# A lower bound from local energies: the π and unpaired electrons of the radical [CH]=C(F)S

The radical C₂H₂FS (SMILES [CH]=C(F)S, with its heavy atoms numbered from the left). Bond lengths in Å: C1–C2 1.28. We keep 5 electrons in 4 atom-centred combinations of ROHF/cc-pVDZ orbitals of the doublet, and freeze the other 34. They are 1 = p(F), 2 = p(C1), 3 = p(C2), 4 = sp(C1). Only the Coulomb integrals (pp|qq) and the larger exchange integrals (pq|pq) are kept, and the mean field of the others is included in h. Off-diagonal elements of h that are smaller than 30 millihartree are dropped.

H = Σ h_pq E_pq + ½ Σ (pq|rs) (E_pq E_rs − δ_qr E_ps), where E_pq = a†_p↑ a_q↑ + a†_p↓ a_q↓. It is defined by these rounded integrals, in units of 5 millihartree, with h_pq = h_qp and (pq|rs) = (qp|rs) = (rs|pq). Any others are zero.
h11 = −470, h22 = −337, h33 = −362, h44 = −346, h13 = −25, h23 = −34
(11|11) = 183, (11|22) = 43, (11|33) = 70, (11|44) = 45, (22|22) = 121, (22|33) = 69, (22|44) = 102, (33|33) = 128, (33|44) = 65, (44|44) = 112
(24|24) = 7

Proved bounds are rounded outwards, and the gaps between them come from the printed numbers. Means, estimates and other approximate numbers below are rounded one at a time, so a list of them can miss its exact total in the last digit, and one that shows as zero may just be small. The bounds and gains that are used to compare choices come from unrounded coefficients, so a proof with rounded ones can differ from them. Choices that are combined are tuned again together, so their gains do not simply add.

The aim is to bound the lowest energy E with three up and two down electrons from below, using only a guess at the sizes of the ground state's amplitudes.

## A trial state

For an upper bound use a Gutzwiller state ψ. Start from the determinant with these molecular orbitals, given as unnormalized combinations of orbitals 1 to 4:
two electrons in each of (25, −2, 2, 0) and (1, 50, 33, 0)
one up electron in (0, 0, 0, 1)
Expand it in occupations of the original orbitals, and multiply each term by g_p for every doubly occupied p, with g = (0.65, 0.45, 1, 1).
Let z1 be the number of electrons in orbital 1 minus one, m1 its up electrons minus its down electrons, and so on. Summing exactly over the determinants of ψ gives, after rounding,
⟨z⟩ ≈ (0.96, 0.03, 0.02, 0.00)
⟨z²⟩ ≈ (0.96, 0.31, 0.33, 0.00)
The off-diagonal elements of h contribute −71.64 to its energy and the rest of H −1232.59, both rounded up, so E ≤ −1304.23.

## One square for each pair of determinants

Choose any positive number u_I for each determinant I. If H connects I and J by the element t, take the vector v = u_J |I⟩ ± u_I |J⟩, with the sign of t. The nonnegative operator |t| v v†/(u_I u_J) has that same element, and has |t| u_J/u_I and |t| u_I/u_J on its diagonal. Subtracting one of these for every such pair leaves a diagonal operator, with the values
e_I = H_II − Σ_J |H_IJ| u_J/u_I, summed over J ≠ I.
So E is at least the lowest of these local energies, which is Barta's inequality. The off-diagonal elements of H are the h_pq, for an electron that moves between p and q, and the exchange integrals (pq|pq), for two opposite spins that change places or a pair that moves. Measure the local energies from −1257, the lowest H_II, and write a determinant by what each orbital holds.

Taking every u = 1 gives Gershgorin's bound.

The lowest local energies are those of these determinants, and of any with the same sum:
|2↑↓↑⟩: 0 − 2·34 − 25 = −93
|2↓↑↑⟩: 7 − 2·34 − 25 − 7 = −93
|20↑2⟩: 8 − 34 − 25 − 7 = −58
So E ≥ −1257 − 93 = −1350. The mean local energy, weighted by u², is about 49.58.
That mean is the energy of u itself when the signs are ignored, so no choice of u can give a bound above it.

## Improving the guess

Raising u for a determinant raises its own local energy and lowers its neighbours'. So u should grow where the local energy is lowest. Take u to be a product of factors g^f, like a Jastrow factor, where each f is a simple function of the occupations. These are the families to try:
- each orbital's charge: z1, z2, z3, z4
- Gutzwiller factors: z1², z2², z3², z4²
- each orbital's spin: m1, m2, m3, m4
- spins across the strong hops: m1 m3, m2 m3
- charges across the strong hops: z1 z3, z2 z3
- both ends of a strong hop charged: z1² z3², z2² z3²
- other pairs of charges: z1 z2, z1 z4, z2 z4, z3 z4
- other coupled spins: m2 m4
A family is promising if it accounts for much of the variation in the local energy. So each round shows the share of its variance, weighted by u², that a least-squares fit gains from the family. But the bound depends only on the lowest local energies, so a family helps only if it tells those determinants from their neighbours. The last column is the lowest local energy with that family added, when all the g are tuned to make it highest (computed, not proved). We take the best by that column, for up to four rounds. After each choice we tune the g with a preference for values near 1, round them, and then adjust them in steps of 0.01 to raise the bound. That preference, as well as the rounding, can leave the bound below the value in the table.

## Round 1

| family | share of the variance | lowest local energy |
| --- | --- | --- |
| each orbital's charge | 79% | −73.8 |
| Gutzwiller factors | 14% | −58.9 |
| each orbital's spin | 1% | −89.9 |
| spins across the strong hops | 6% | −63.4 |
| charges across the strong hops | 15% | −72.9 |
| both ends of a strong hop charged | 4% | −81.6 |
| other pairs of charges | 55% | −93.0 |
| other coupled spins | 0% | −93.0 |

Take Gutzwiller factors. Tuning, rounding and adjusting the g gives
u = 2.29^(z1²) · 0.7^(z2²) · 1.01^(z3²)

The lowest local energies are those of these determinants, and of any with the same sum, where the ratios are shown rounded:
|2↑↓↑⟩: 0 − 68·0.707 − 25·0.441 ≈ −59.10
|2↓↑↑⟩: 7 − 68·0.707 − 25·0.441 − 7·1.000 ≈ −59.10
|20↑2⟩: 8 − 34·1.4429 − 25·0.4410 − 7·1.0000 ≈ −59.08
So E ≥ −1257 − 59.11 = −1316.11. The mean local energy, weighted by u², is about 46.08.

## Round 2

| family | share of the variance | lowest local energy |
| --- | --- | --- |
| each orbital's charge | 75% | −57.6 |
| each orbital's spin | 1% | −55.6 |
| spins across the strong hops | 2% | −56.6 |
| charges across the strong hops | 26% | −52.2 |
| both ends of a strong hop charged | 1% | −53.3 |
| other pairs of charges | 54% | −52.2 |
| other coupled spins | 0% | −58.9 |

Take other pairs of charges. Tuning, rounding and adjusting the g gives
u = 3.02^(z1²) · 0.95^(z2²) · 0.71^(z3²) · 1.1^(z1 z2) · 1.01^(z1 z4) · 0.88^(z2 z4) · 1.25^(z3 z4)

The lowest local energies are those of these determinants, and of any with the same sum, where the ratios are shown rounded:
|202↑⟩: 58 − 68·1.63084 ≈ −52.90
|220↑⟩: 60 − 68·1.3478 − 50·0.4240 ≈ −52.85
|↑↑2↓⟩: 106 − 25·4.2535 − 34·1.3380 − 7·1.0000 ≈ −52.83
So E ≥ −1257 − 52.9 = −1309.9. The mean local energy, weighted by u², is about 38.75.

## Round 3

| family | share of the variance | lowest local energy |
| --- | --- | --- |
| each orbital's charge | 19% | −49.7 |
| each orbital's spin | 1% | −50.2 |
| spins across the strong hops | 1% | −51.2 |
| charges across the strong hops | 19% | −49.7 |
| both ends of a strong hop charged | 1% | −51.0 |
| other coupled spins | 0% | −52.2 |

Take each orbital's charge. Tuning, rounding and adjusting the g gives
u = 1.6^(z1²) · 0.77^(z2²) · 0.86^(z3²) · 1.28^(z1 z2) · 1.06^(z1 z4) · 0.78^(z2 z4) · 1.13^(z3 z4) · 2.11^(z1) · 0.64^(z2) · 0.79^(z3) · 0.93^(z4)

The lowest local energies are those of these determinants, and of any with the same sum, where the ratios are shown rounded:
|2↑↓↑⟩: 0 − 34·0.6867 − 34·0.6386 − 25·0.2012 ≈ −50.09
|2↓↑↑⟩: 7 − 34·0.6867 − 34·0.6386 − 7·1.0000 − 25·0.2012 ≈ −50.09
|↑022⟩: 101 − 25·3.6416 − 68·0.8445 − 7·0.3709 ≈ −50.06
So E ≥ −1257 − 50.1 = −1307.1. The mean local energy, weighted by u², is about −25.48.

## Round 4

| family | share of the variance | lowest local energy |
| --- | --- | --- |
| each orbital's spin | 22% | −48.5 |
| spins across the strong hops | 28% | −49.7 |
| charges across the strong hops | 0% | −49.7 |
| both ends of a strong hop charged | 0% | −49.7 |
| other coupled spins | 5% | −49.7 |

Take each orbital's spin. Tuning, rounding and adjusting the g gives
u = 1.47^(z1²) · 0.77^(z2²) · 0.87^(z3²) · 1.26^(z1 z2) · 0.95^(z1 z4) · 0.95^(z2 z4) · 1.1^(z3 z4) · 2.07^(z1) · 0.63^(z2) · 0.76^(z3) · 0.88^(m1) · 0.87^(m2) · 0.83^(m3) · 1.55^(m4)

The lowest local energies are those of these determinants, and of any with the same sum, where the ratios are shown rounded:
|2↑↓↑⟩: 0 − 34·0.6675 − 34·0.6119 − 25·0.2049 ≈ −48.62
|2↓↑↑⟩: 7 − 34·0.7334 − 34·0.6723 − 25·0.2304 − 7·0.3150 ≈ −48.76
|220↑⟩: 60 − 34·1.498 − 34·1.363 − 25·0.242 − 25·0.215 ≈ −48.70
So E ≥ −1257 − 48.76 = −1305.76. The mean local energy, weighted by u², is about −37.12.

## Where the slack is

The bound is about 1.53 below the upper bound. In ψ the squares account for 0.95 of that, and local energies above the lowest for 0.58. A perfect u would give about −1304.74 (computed, not proved), which is the lowest energy if every off-diagonal element of H is made negative. That is E itself, to these digits, so the fermions' signs cost nothing here.

## Result

So −1305.76 ≤ E ≤ −1304.23 is proved for this Hamiltonian. The window is 1.53 wide (about 7.7 millihartree). Diagonalizing in floating point gives E ≈ −1304.74, which isn't part of the proof.

# The same method for the π and unpaired electrons of the radical [CH]=C(F)S with its C1–C2 bond stretched to 1.50 Å

The radical C₂H₂FS (SMILES [CH]=C(F)S, with its heavy atoms numbered from the left), with its C1–C2 bond stretched from 1.28 to 1.50 Å. We keep 5 electrons in 4 atom-centred combinations of ROHF/cc-pVDZ orbitals of the doublet, and freeze the other 34. They are 1 = p(F), 2 = p(C1), 3 = p(C2), 4 = sp(C1). Only the Coulomb integrals (pp|qq) and the larger exchange integrals (pq|pq) are kept, and the mean field of the others is included in h. Off-diagonal elements of h that are smaller than 30 millihartree are dropped.

H = Σ h_pq E_pq + ½ Σ (pq|rs) (E_pq E_rs − δ_qr E_ps), where E_pq = a†_p↑ a_q↑ + a†_p↓ a_q↓. It is defined by these rounded integrals, in units of 5 millihartree, with h_pq = h_qp and (pq|rs) = (qp|rs) = (rs|pq). Any others are zero.
h11 = −463, h22 = −322, h33 = −346, h44 = −333, h13 = −24, h23 = −24
(11|11) = 183, (11|22) = 40, (11|33) = 69, (11|44) = 41, (22|22) = 115, (22|33) = 62, (22|44) = 101, (33|33) = 123, (33|44) = 59, (44|44) = 115
(24|24) = 7

The aim is to bound the lowest energy E with three up and two down electrons from below, using only a guess at the sizes of the ground state's amplitudes.

## A trial state

For an upper bound use a Gutzwiller state ψ. Start from the determinant with these molecular orbitals, given as unnormalized combinations of orbitals 1 to 4:
two electrons in each of (10, −1, 1, 0) and (1, 20, 11, 0)
one up electron in (0, 0, 0, 1)
Expand it in occupations of the original orbitals, and multiply each term by g_p for every doubly occupied p, with g = (0.65, 0.35, 1, 1).
Summing exactly over the determinants of ψ gives, after rounding,
⟨z⟩ ≈ (0.94, 0.06, 0.00, 0.00)
⟨z²⟩ ≈ (0.94, 0.26, 0.29, 0.00)
The off-diagonal elements of h contribute −52.29 to its energy and the rest of H −1205.49, both rounded up, so E ≤ −1257.78.

## One square for each pair of determinants

The off-diagonal elements of H are the h_pq, for an electron that moves between p and q, and the exchange integrals (pq|pq), for two opposite spins that change places or a pair that moves. Measure the local energies from −1229, the lowest H_II, and write a determinant by what each orbital holds.

Taking every u = 1 gives Gershgorin's bound.

The lowest local energies are those of these determinants, and of any with the same sum:
|2↑↓↑⟩: 0 − 3·24 = −72
|2↓↑↑⟩: 7 − 3·24 − 7 = −72
|20↑2⟩: 9 − 2·24 − 7 = −46
So E ≥ −1229 − 72 = −1301. The mean local energy, weighted by u², is about 64.00.

## Improving the guess

Take u to be a product of factors g^f, like a Jastrow factor, where each f is a simple function of the occupations. These are the families to try:
- each orbital's charge: z1, z2, z3, z4
- Gutzwiller factors: z1², z2², z3², z4²
- each orbital's spin: m1, m2, m3, m4
- spins across the strong hops: m1 m3, m2 m3
- charges across the strong hops: z1 z3, z2 z3
- both ends of a strong hop charged: z1² z3², z2² z3²
- other pairs of charges: z1 z2, z1 z4, z2 z4, z3 z4
- other coupled spins: m2 m4
The last column is the lowest local energy with that family added, when all the g are tuned to make it highest (computed, not proved).

## Round 1

| family | share of the variance | lowest local energy |
| --- | --- | --- |
| each orbital's charge | 78% | −53.4 |
| Gutzwiller factors | 14% | −39.9 |
| each orbital's spin | 1% | −69.0 |
| spins across the strong hops | 4% | −46.7 |
| charges across the strong hops | 12% | −54.1 |
| both ends of a strong hop charged | 4% | −61.6 |
| other pairs of charges | 58% | −72.0 |
| other coupled spins | 1% | −72.0 |

Take Gutzwiller factors. Tuning, rounding and adjusting the g gives
u = 2.22^(z1²) · 0.69^(z2²) · 0.91^(z3²)

The lowest local energies are those of these determinants, and of any with the same sum, where the ratios are shown rounded:
|2↑↓↑⟩: 0 − 48·0.628 − 24·0.410 ≈ −39.98
|2↓↑↑⟩: 7 − 48·0.628 − 24·0.410 − 7·1.000 ≈ −39.98
|↑022⟩: 102 − 48·1.59261 − 24·2.43956 − 7·1.00000 ≈ −39.99
So E ≥ −1229 − 40 = −1269. The mean local energy, weighted by u², is about 54.63.

## Round 2

| family | share of the variance | lowest local energy |
| --- | --- | --- |
| each orbital's charge | 74% | −38.6 |
| each orbital's spin | 1% | −36.3 |
| spins across the strong hops | 1% | −37.3 |
| charges across the strong hops | 20% | −34.5 |
| both ends of a strong hop charged | 1% | −34.6 |
| other pairs of charges | 58% | −33.1 |
| other coupled spins | 0% | −39.9 |

Take other pairs of charges. Tuning, rounding and adjusting the g gives
u = 3.21^(z1²) · 0.77^(z2²) · 0.74^(z3²) · 1.11^(z1 z2) · 1.02^(z1 z4) · 0.84^(z2 z4) · 1.27^(z3 z4)

The lowest local energies are those of these determinants, and of any with the same sum, where the ratios are shown rounded:
|202↑⟩: 60 − 48·1.9481 ≈ −33.51
|↑022⟩: 102 − 24·3.1387 − 48·1.1608 − 7·0.6200 ≈ −33.39
|↑↑↓2⟩: 113 − 24·2.9576 − 24·1.9078 − 24·0.8615 − 24·0.3769 ≈ −33.49
So E ≥ −1229 − 33.51 = −1262.51. The mean local energy, weighted by u², is about 47.20.

## Round 3

| family | share of the variance | lowest local energy |
| --- | --- | --- |
| each orbital's charge | 15% | −31.6 |
| each orbital's spin | 1% | −31.5 |
| spins across the strong hops | 1% | −32.6 |
| charges across the strong hops | 15% | −31.6 |
| both ends of a strong hop charged | 1% | −32.6 |
| other coupled spins | 0% | −33.1 |

Take each orbital's spin. Tuning, rounding and adjusting the g gives
u = 3.24^(z1²) · 0.75^(z2²) · 0.78^(z3²) · 1.1^(z1 z2) · 0.94^(z1 z4) · 0.91^(z2 z4) · 1.21^(z3 z4) · 0.89^(m1) · 0.89^(m2) · 0.83^(m3) · 1.55^(m4)

The lowest local energies are those of these determinants, and of any with the same sum, where the ratios are shown rounded:
|2↑↓↑⟩: 0 − 24·0.6001 − 24·0.4960 − 24·0.2245 ≈ −31.69
|2↓↑↑⟩: 7 − 24·0.690018 − 24·0.570263 − 24·0.258144 − 7·0.329698 ≈ −31.75
|↑↑2↓⟩: 104 − 24·3.8738 − 24·0.8967 − 7·3.0331 ≈ −31.72
So E ≥ −1229 − 31.76 = −1260.76. The mean local energy, weighted by u², is about 34.82.

## Round 4

| family | share of the variance | lowest local energy |
| --- | --- | --- |
| each orbital's charge | 26% | −30.3 |
| spins across the strong hops | 0% | −30.8 |
| charges across the strong hops | 26% | −30.3 |
| both ends of a strong hop charged | 0% | −31.5 |
| other coupled spins | 0% | −31.1 |

Take each orbital's charge. Tuning, rounding and adjusting the g gives
u = 1.49^(z1²) · 0.66^(z2²) · 0.86^(z3²) · 1.28^(z1 z2) · 1.08^(z1 z4) · 0.86^(z2 z4) · 1.11^(z3 z4) · 0.87^(m1) · 0.89^(m2) · 0.82^(m3) · 1.55^(m4) · 1.95^(z1) · 0.64^(z2) · 0.77^(z3) · 1.04^(z4)

The lowest local energies are those of these determinants, and of any with the same sum, where the ratios are shown rounded:
|2↓↑↑⟩: 7 − 24·0.6554 − 24·0.5791 − 24·0.2418 − 7·0.3297 ≈ −30.74
|↑↑2↓⟩: 104 − 24·4.1355 − 7·3.0331 − 24·0.5877 ≈ −30.59
|↓2↑↑⟩: 126 − 24·4.407 − 24·1.702 − 24·0.419 ≈ −30.67
So E ≥ −1229 − 30.74 = −1259.74. The mean local energy, weighted by u², is about −19.44.

## Where the slack is

The bound is about 1.96 below the upper bound. In ψ the squares account for 1.12 of that, and local energies above the lowest for 0.83. Rounding accounts for the remaining 0.01. A perfect u would give about −1258.73 (computed, not proved), which is the lowest energy if every off-diagonal element of H is made negative. That is E itself, to these digits, so the fermions' signs cost nothing here.

## Result

So −1259.74 ≤ E ≤ −1257.78 is proved for this Hamiltonian. The window is 1.96 wide (about 9.8 millihartree). Diagonalizing in floating point gives E ≈ −1258.73, which isn't part of the proof.

# The same method for 5 electrons in 4 orbitals of the radical [CH]=C(F)S with its C1–C2 bond stretched to 1.75 Å

The radical C₂H₂FS (SMILES [CH]=C(F)S, with its heavy atoms numbered from the left), with its C1–C2 bond stretched from 1.28 to 1.75 Å. We keep 5 electrons in 4 atom-centred combinations of ROHF/cc-pVDZ orbitals of the doublet, and freeze the other 34. They are 1 = p(F), 2 = p(C1), 3 = p(C2), 4 = sp(C1). Only the Coulomb integrals (pp|qq) and the larger exchange integrals (pq|pq) are kept, and the mean field of the others is included in h. Off-diagonal elements of h that are smaller than 30 millihartree are dropped.

H = Σ h_pq E_pq + ½ Σ (pq|rs) (E_pq E_rs − δ_qr E_ps), where E_pq = a†_p↑ a_q↑ + a†_p↓ a_q↓. It is defined by these rounded integrals, in units of 5 millihartree, with h_pq = h_qp and (pq|rs) = (qp|rs) = (rs|pq). Any others are zero.
h11 = −459, h22 = −311, h33 = −328, h44 = −321, h13 = −20, h23 = −17
(11|11) = 181, (11|22) = 38, (11|33) = 69, (11|44) = 38, (22|22) = 110, (22|33) = 56, (22|44) = 99, (33|33) = 118, (33|44) = 54, (44|44) = 116
(24|24) = 7

The aim is to bound the lowest energy E with three up and two down electrons from below, using only a guess at the sizes of the ground state's amplitudes.

## A trial state

For an upper bound use a Gutzwiller state ψ. Start from the determinant with these molecular orbitals, given as unnormalized combinations of orbitals 1 to 4:
two electrons in each of (10, −1, 1, 0) and (0, 5, 2, 0)
one up electron in (0, 0, 0, 1)
Expand it in occupations of the original orbitals, and multiply each term by g_p for every doubly occupied p, with g = (0.7, 0.2, 1, 1).
Summing exactly over the determinants of ψ gives, after rounding,
⟨z⟩ ≈ (0.96, 0.04, 0.00, 0.00)
⟨z²⟩ ≈ (0.96, 0.17, 0.20, 0.00)
The off-diagonal elements of h contribute −32.934 to its energy and the rest of H −1188.049, both rounded up, so E ≤ −1220.98.

## One square for each pair of determinants

The off-diagonal elements of H are the h_pq, for an electron that moves between p and q, and the exchange integrals (pq|pq), for two opposite spins that change places or a pair that moves. Measure the local energies from −1205, the lowest H_II, and write a determinant by what each orbital holds.

Taking every u = 1 gives Gershgorin's bound.

The lowest local energies are those of these determinants, and of any with the same sum:
|2↑↓↑⟩: 0 − 2·17 − 20 = −54
|2↓↑↑⟩: 7 − 2·17 − 20 − 7 = −54
|20↑2⟩: 12 − 20 − 17 − 7 = −32
So E ≥ −1205 − 54 = −1259. The mean local energy, weighted by u², is about 79.46.

## Improving the guess

Take u to be a product of factors g^f, like a Jastrow factor, where each f is a simple function of the occupations. These are the families to try:
- each orbital's charge: z1, z2, z3, z4
- Gutzwiller factors: z1², z2², z3², z4²
- each orbital's spin: m1, m2, m3, m4
- spins across the strong hops: m1 m3, m2 m3
- charges across the strong hops: z1 z3, z2 z3
- both ends of a strong hop charged: z1² z3², z2² z3²
- other pairs of charges: z1 z2, z1 z4, z2 z4, z3 z4
- other coupled spins: m2 m4
The last column is the lowest local energy with that family added, when all the g are tuned to make it highest (computed, not proved).

## Round 1

| family | share of the variance | lowest local energy |
| --- | --- | --- |
| each orbital's charge | 79% | −37.5 |
| Gutzwiller factors | 15% | −24.5 |
| each orbital's spin | 1% | −51.2 |
| spins across the strong hops | 3% | −37.0 |
| charges across the strong hops | 10% | −38.9 |
| both ends of a strong hop charged | 4% | −45.3 |
| other pairs of charges | 59% | −54.0 |
| other coupled spins | 1% | −54.0 |

Take Gutzwiller factors. Tuning, rounding and adjusting the g gives
u = 2.93^(z1²) · 0.63^(z2²) · 0.87^(z3²)

The lowest local energies are those of these determinants, and of any with the same sum, where the ratios are shown rounded:
|2↑↓↑⟩: 0 − 34·0.548 − 20·0.297 ≈ −24.57
|2↓↑↑⟩: 7 − 34·0.548 − 7·1.000 − 20·0.297 ≈ −24.57
|20↑2⟩: 12 − 17·1.38095 − 7·1.00000 − 20·0.29693 ≈ −24.41
So E ≥ −1205 − 24.58 = −1229.58. The mean local energy, weighted by u², is about 65.19.

## Round 2

| family | share of the variance | lowest local energy |
| --- | --- | --- |
| each orbital's charge | 71% | −23.8 |
| each orbital's spin | 0% | −21.9 |
| spins across the strong hops | 1% | −23.1 |
| charges across the strong hops | 17% | −20.9 |
| both ends of a strong hop charged | 1% | −21.9 |
| other pairs of charges | 60% | −19.5 |
| other coupled spins | 0% | −24.5 |

Take other pairs of charges. Tuning, rounding and adjusting the g gives
u = 4.01^(z1²) · 0.61^(z2²) · 0.75^(z3²) · 1.19^(z1 z2) · 1.09^(z1 z4) · 0.74^(z2 z4) · 1.21^(z3 z4)

The lowest local energies are those of these determinants, and of any with the same sum, where the ratios are shown rounded:
|2↑↓↑⟩: 0 − 17·0.5444 − 17·0.3845 − 20·0.1870 ≈ −19.53
|2↓↑↑⟩: 7 − 17·0.5444 − 7·1.0000 − 17·0.3845 − 20·0.1870 ≈ −19.53
|220↑⟩: 54 − 34·1.8368 − 40·0.2794 ≈ −19.63
So E ≥ −1205 − 19.63 = −1224.63. The mean local energy, weighted by u², is about 43.54.

## Round 3

| family | share of the variance | lowest local energy |
| --- | --- | --- |
| each orbital's charge | 12% | −18.9 |
| each orbital's spin | 0% | −18.2 |
| spins across the strong hops | 1% | −19.5 |
| charges across the strong hops | 12% | −18.9 |
| both ends of a strong hop charged | 0% | −19.5 |
| other coupled spins | 0% | −19.5 |

Take each orbital's spin. Tuning, rounding and adjusting the g gives
u = 3.72^(z1²) · 0.63^(z2²) · 0.75^(z3²) · 1.2^(z1 z2) · 1.2^(z1 z4) · 0.8^(z2 z4) · 1.21^(z3 z4) · 0.86^(m1) · 0.91^(m2) · 0.81^(m3) · 1.57^(m4)

The lowest local energies are those of these determinants, and of any with the same sum, where the ratios are shown rounded:
|2↑↓↑⟩: 0 − 17·0.505 − 17·0.350 − 20·0.190 ≈ −18.34
|20↑2⟩: 12 − 17·1.06 − 7·1.00 − 20·0.26 ≈ −18.22
|220↑⟩: 54 − 17·1.9814 − 17·1.5699 − 20·0.3171 − 20·0.2813 ≈ −18.34
So E ≥ −1205 − 18.35 = −1223.35. The mean local energy, weighted by u², is about 23.06.

## Round 4

| family | share of the variance | lowest local energy |
| --- | --- | --- |
| each orbital's charge | 26% | −17.6 |
| spins across the strong hops | 0% | −17.9 |
| charges across the strong hops | 26% | −17.6 |
| both ends of a strong hop charged | 0% | −18.2 |
| other coupled spins | 0% | −18.0 |

Take each orbital's charge. Tuning, rounding and adjusting the g gives
u = 1.72^(z1²) · 0.56^(z2²) · 0.83^(z3²) · 1.34^(z1 z2) · 1.22^(z1 z4) · 0.75^(z2 z4) · 1.18^(z3 z4) · 0.86^(m1) · 0.92^(m2) · 0.81^(m3) · 1.57^(m4) · 1.88^(z1) · 0.66^(z2) · 0.76^(z3) · 1.07^(z4)

The lowest local energies are those of these determinants, and of any with the same sum, where the ratios are shown rounded:
|2↑↓↑⟩: 0 − 17·0.4762 − 17·0.3517 − 20·0.1837 ≈ −17.75
|20↑2⟩: 12 − 17·1.2451 − 20·0.2684 − 7·0.4590 ≈ −17.75
|220↑⟩: 54 − 17·2.100 − 17·1.628 − 20·0.224 − 20·0.199 ≈ −17.84
So E ≥ −1205 − 17.84 = −1222.84. The mean local energy, weighted by u², is about −7.34.

## Where the slack is

The bound is about 1.86 below the upper bound. In ψ the squares account for 1.30 of that, and local energies above the lowest for 0.56. A perfect u would give about −1222.33 (computed, not proved), which is the lowest energy if every off-diagonal element of H is made negative. That is E itself, to these digits, so the fermions' signs cost nothing here.

## Result

So −1222.84 ≤ E ≤ −1220.98 is proved for this Hamiltonian. The window is 1.86 wide (about 9.3 millihartree). Diagonalizing in floating point gives E ≈ −1222.33, which isn't part of the proof.